Weighted clusters for the spin-1/2 J–Q model on a 4/9-depleted body-centred cubic lattice, J = (0.3, 1, 0.5, 1), Q = 2

Spins 1/2 sit on an infinite body-centred cubic lattice with 4/9 of its sites removed. Its 3D cell has five sites (A1, A2, B1, B2, C), and A2(1,1,0) is A2 shifted by (1,1,0) cells. Each cell's nine bonds form four symmetry classes:
class 1, J₁ = 0.3: A1–A2(1,1,0) (making dimers)
class 2, J₂ = 1: A1–B1, A1–B1(1,0,0), A2–B2, A2–B2(−1,0,0) (making chains)
class 3, J₃ = 0.5: A1–B2, A2–B1 (making dimers)
class 4, J₄ = 1: B1–C(0,1,−1), B2–C (making three-site paths)
H = Σ J Sᵢ·Sⱼ − Q Σ R counts each bond once, with Q = 2 and ħ = 1. Each cell has a term R on the rings A1–B1–A2–B2 and A1–B1(1,0,0)–A2(1,0,0)–B2. On a ring 1–2–3–4, R = Π₁₂Π₃₄ + Π₁₄Π₂₃, with the singlet projector Πᵢⱼ = 1/4 − Sᵢ·Sⱼ. Bound the ground-state energy per site, e.

Bounds are rounded outwards (lower ones down, upper ones up). Unless stated otherwise, gaps and percentages come from the printed numbers.

Let c₁, c₂, c₃, c₄ be the means of ⟨S·S⟩ over each class and r that of ⟨R⟩ over the rings. Then e = 0.06 c₁ + 0.8 c₂ + 0.2 c₃ + 0.4 c₄ − 0.8 r. One bond has S·S = −3/4, 1/4 at total spin 0, 1, with levels −0.225, 0.075 in class 1; −0.75, 0.25 in classes 2 and 4; −0.375, 0.125 in class 3. R lies between 0 and 3/2. Term by term, e ≥ −(1/5) × 0.225 − (6/5) × 0.75 − (2/5) × 0.375 − (2/5) × 3 = −2.2950.

Any state bounds e from above. These repeat a unit along the given cell vectors, perhaps with commuting or disjoint gates on top, so that interval arithmetic can evaluate them on the infinite lattice.
optimized unit | repeated by | e ≤
ten unentangled spins | (1,0,0) (0,1,1) (0,1,−1) | −0.765 + 10⁻⁶
one 15-site cluster | (2,−1,0) (1,1,0) (0,0,1) | −1.3090
one 15-site cluster joined by three 4-site and one 3-site gate | (2,0,−1) (1,1,0) (0,1,−1) | −1.3233

For Anderson's cluster bound, spread one cell's total couplings, 0.3 for c₁, 4 for c₂, 1 for c₃, 2 for c₄ and −4 for r, over the matching terms in a cluster, to make an operator W. Averaged over its symmetry copies, ⟨W⟩ = 5e in the ground state, so e ≥ λ/5 for its lowest eigenvalue λ. The weights can be tuned, and other terms added with weights that cancel over equivalent places, since neither changes that average. These are five of 37 clusters tried with tuned weights, each the best trade-off of bound and simplicity in its size range, except IV, picked as a weaker contrast:
I, A1 with its four neighbours and three further sites: A1, A2(1,1,0), B2, C, B1, B1(1,0,0), A2, A2(1,0,0)
II, A1 with its four neighbours and five further sites: A1, A2(1,1,0), B2, C, B1, B1(1,0,0), A2, A2(1,0,0), A1(1,0,0), A1(−1,0,0)
III, A1 with its four neighbours and eight further sites: A1, A2(1,1,0), B2, B1, B1(1,0,0), A2, A2(1,0,0), C(0,1,−1), C(1,1,−1), A1(1,0,0), A1(−1,0,0), B2(1,0,0), B2(−1,0,0)
IV, a class-4 bond with its four neighbours and seven further sites: B1, C(0,1,−1), A2, B2(0,1,−1), A1, A1(−1,0,0), B2, B2(−1,0,0), A2(0,1,0), A2(1,1,0), B2(0,1,0), A2(0,1,−1), A2(1,1,−1)
V, A1 with its four neighbours and nine further sites: A1, A2(1,1,0), B2, B1(1,1,0), B1, B1(1,0,0), A2, A2(1,0,0), C(0,1,−1), C(1,1,−1), A1(1,0,0), A1(−1,0,0), B2(1,0,0), B2(−1,0,0)

The table has certified lower bounds on e, with the number of free weights in brackets. The gap is from a row's best bound to the best trial state's energy, relative to 1.2233, that state's depth below the infinite-temperature energy −0.1.
cluster | sites | bonds by class | equal weights | tuned weights | added pair terms | added four-site terms | gap | seconds
I | 8 | 1+4+3+1 | −1.4599 | −1.3872 (2) | none free | none free | 5.2% | 0.2
II | 10 | 1+6+3+1 | −1.4009 | −1.3730 (3) | −1.3720 (6) | −1.3677 (24) | 3.6% | 0.8
III | 13 | 1+8+5+2 | −1.4152 | −1.3615 (6) | −1.3547 (15) | not run | 2.6% | 3
IV | 13 | 2+8+3+2 | −1.5887 | −1.3903 (5) | −1.3889 (10) | not run | 5.4% | 3
V | 14 | 1+8+6+2 | −1.4164 | −1.3595 (7) | −1.3519 (18) | not run | 2.3% | 6
On V, tuned weights close 61% of the gap from −1.4164 and added pair terms 8.2%. The 10 sites of II beat the 13 of IV by 0.0212.

Number the sites of V from 1 to 14. Each row's terms share its weight evenly.
for | terms | equal weight | mean in a ground state of that W | tuned weight
c₁ | 1–2 | 0.3 | −0.062 | 0.3
c₂ | 1–5, 1–6 | 1 | −0.210 | 4.12
c₂ | 3–7, 3–8 | 1 | −0.217 | 0.65
c₂ | 5–12, 6–11 | 1 | −0.359 | 0.76
c₂ | 7–14, 8–13 | 1 | −0.378 | −1.53
c₃ | 1–3 | 1/6 | −0.629 | 1.22
c₃ | 2–4 | 1/6 | −0.734 | 0.05
c₃ | 5–7, 6–8 | 1/3 | −0.524 | 2.59
c₃ | 11–13, 12–14 | 1/3 | −0.594 | −2.86
c₄ | 5–9, 6–10 | 2 | −0.179 | 2
r | 1–5–7–3, 1–6–8–3 | −2 | 1.123 | −1.22
r | 11–6–8–13, 12–5–7–14 | −2 | 1.349 | −2.78
Equal weights let r be 1.123 on 1–5–7–3 but 1.349 on the equivalent 11–6–8–13. Tuning gives these two terms the weights −0.61 and −1.4, and both means become 1.225 in a mixture of the tuned W's lowest states. For total Sᶻ = 0, 1, 2, 3, 4, W's lowest levels are −6.7972, −6.7972, −6.7634, −6.7245, −6.6282, and no other sector goes below the least of them. With these rounded weights, interval Cholesky factorization proves W ≥ −6.7972, so e ≥ −1.3595.

That optimum still tells apart operators that the lattice makes equivalent. Added terms equalize the sets (a), (b) and (c) in turn, each the best of up to four tried, using three of the eleven further free weights.
set | added terms | mean just before its turn | weight
(a) | S·S on 1–9, 1–10 | 0.089 | −0.41
(a) | S·S on 9–12, 10–11 | 0.175 | 0.41
(b) | S·S on 3–13, 3–14 | 0.081 | 0.31
(b) | S·S on 5–6 | 0.061 | −0.31
(c) | S·S on 1–7, 1–8 | 0.172 | −0.92
(c) | S·S on 7–12, 8–11 | 0.177 | 0.92
The twelve earlier weights are now 0.3, 3.17, −1.15, 2.19, −0.21, −0.32, 0.05, 3.03, −1.76, 2, −2.52, −1.48. With this rounding, W ≥ −6.7660, so e ≥ −1.3532, a gain of 0.0063. With unrounded weights, the three steps bring 81%, 12% and 7% of the gain. The table's −1.3519 comes from a separate certificate, with all 18 free weights tuned to seven decimals.

The best lower bound is the table's entry for V with added pair terms, whose certificate isn't printed. So −1.3519 ≤ e ≤ −1.3233, which is 0.5583 to 0.5869 below the unentangled state's −0.765. Diagonalizing 20 sites with periods (2,0,0) (1,1,1) (1,1,−1) gives an uncertified −1.3561, which the lower bound rules out for the infinite lattice.
uncertified mean | optimum of cluster V | best trial state | difference × coefficient in e
c₁ | −0.0852 | 0.0136 | 0.0059
c₂ | −0.2341 | −0.2035 | 0.0245
c₃ | −0.6121 | −0.6339 | −0.0044
c₄ | −0.1294 | −0.1096 | 0.0079
r | 1.2315 | 1.2384 | −0.0055
The last column adds up to 0.0284, which differs from cluster V's gap of 0.0286 owing to rounding.

Retuning cluster III, without added terms, at other values of Q gives these bounds, beside some of its uncertified means:
Q | e ≥ | r
0.5 | −0.7011 | 0.89
1 | −0.8973 | 1.06
1.5 | −1.1216 | 1.17
2.5 | −1.6095 | 1.25
3 | −1.8620 | 1.27
4 | −2.3741 | 1.29
Used as a trial state at another Q, the original ground state has energy e + (−0.4 r)(Q − 2), which can't be below that row's bound. Since e ≤ −1.3233, Q = 4 gives r ≤ (−2.3741 + 1.3233)/(−0.8) ≤ 1.314 and Q = 1 gives r ≥ (−0.8973 + 1.3233)/0.4 ≥ 1.065.